Six quantum particles joined as a tree with two leaves: bounds from springs

Six distinguishable particles of mass 1 move in the three-dimensional continuum at zero total momentum. They are bonded along 12, 16, 34, 45, 56, and H = Σpᵢ²/2mᵢ + Σ_bonds v(r), with ħ = 1. Bound the ground-state energy E for v = ln r and v = r³.

Bounds are rounded outwards (lower ones down, upper ones up), and the constants in their formulas in the safe direction. Percentages come from the printed numbers.

If the kinetic energy is at least Σap², with each p conjugate to its bond, then E is at least the sum of the lowest levels e(a) of ap² + v. The naive split divides each particle's 1/2m equally among its bonds. Any springs kr²/2 on the bonds give a split that wastes nothing: if their ground state has ⟨r²⟩ = (3/2)D on a bond, then a = kD²/2 and p = Σₗ⟨rₗ·r⟩pₗ/⟨r²⟩ (optimized Hall–Post). In the tables D, a and e are rounded down in turn, and sums count each bond of a row. For k = 1 the normal modes' z = ω² solve (z − 1)(z − 2)(z − 3)(z² − 4z + 1) = 0, and are 0.268, 1, 2, 3, 3.73, so Σω = ΣD ≈ 6.60.
bonds | naive a | D | a
12, 34 | 1/4 + 1/2 = 3/4 | 1.3585413 | 0.9228172
16, 45 | 1/4 + 1/4 = 1/2 | 1.2953851 | 0.8390112
56 | 1/4 + 1/4 = 1/2 | 1.2879011 | 0.8293446

For v = ln r, scaling gives e(a) ≥ 1.04433 + (ln a)/2. The best springs obey k ∝ 1/D, solved by iteration (0.05 s) and rounded.
bond | naive e | e at k = 1 | tuned k | D | a | e
12 (×2) | 0.9004 | 1.00416 | 0.9 | 1.428759 | 0.918608 | 1.00188
16 (×2) | 0.6977 | 0.95656 | 0.99 | 1.304349 | 0.842156 | 0.95843
56 | 0.6977 | 0.95077 | 1 | 1.289100 | 0.830889 | 0.95170
Summing over bonds gives E ≥ 3.8939 (naive), 4.87221 (k = 1) and 4.87232 (tuned k). Parabolas α + 0.268 kr²/2 that touch v lie above it, so envelope theory gives Σα + (3/2)Σω ≤ 0.9074 + 9.6653 × √0.268, and E ≤ 5.9111. A Gaussian with variances sD has ⟨H⟩ ≤ 2.4164/s + 2.5 ln s + 2.5736, so E ≤ 4.9886 at s = 0.967. Write it as exp(−ρ²/4s). Any function of this hyperradius ρ sees at most −0.64438∇² + 5 ln ρ − 4.0261 in 15 dimensions, the operator that reproduces those terms, so E ≤ 4.9612. On a tree, a product of two-body ground states has no cross terms, so E ≤ 5 e(1) ≤ 5.2217, as e(1) ≤ 1.04434. A sum of 50 Gaussians reaches 4.8876 (11 s).
Thus 4.87232 ≤ E ≤ 4.8876. Relative to ⟨T⟩ = 2.5, the three splits fall short by 40%, 0.62% and 0.61%, and the envelope misses by 41%. Tuning the springs closes under 1% of the gap left at k = 1.

For v = r³, scaling gives e(a) ≥ 3.45056 a^(3/5). The best springs obey k ∝ √D, solved by iteration (0.05 s) and rounded.
bond | naive e | e at k = 1 | tuned k | D | a | e
12 (×2) | 2.903 | 3.288205 | 1 | 1.3591797 | 0.9236847 | 3.290060
16 (×2) | 2.276 | 3.105633 | 0.98 | 1.3079382 | 0.8382441 | 3.103929
56 | 2.276 | 3.084115 | 0.98 | 1.3008771 | 0.8292178 | 3.083832
Summing over bonds gives E ≥ 12.634 (naive), 15.871791 (k = 1) and 15.871810 (tuned k). Parabolas α + 3.2 kr²/2 that touch v lie below it, so envelope theory gives Σα + (3/2)Σω ≥ −2.928 + 9.835 × √3.2, and E ≥ 14.665. A Gaussian with variances sD has ⟨H⟩ ≤ 2.4588/s + 48.796 s^(3/2), so E ≤ 15.9248 at s = 0.257. Functions of its hyperradius see at most −0.65568∇² + 0.80067 ρ³ in 15 dimensions, so E ≤ 15.9092. On a tree, a product of two-body ground states has no cross terms, so E ≤ 5 e(1) ≤ 17.2529, as e(1) ≤ 3.45057. A sum of 50 Gaussians reaches 15.8769 (2.9 s).
Thus 15.871810 ≤ E ≤ 15.8769. Relative to the best upper bound, the three splits fall short by 20%, 0.032% and 0.032%, and the envelope misses by 7.6%. Tuning the springs closes under 1% of the gap left at k = 1.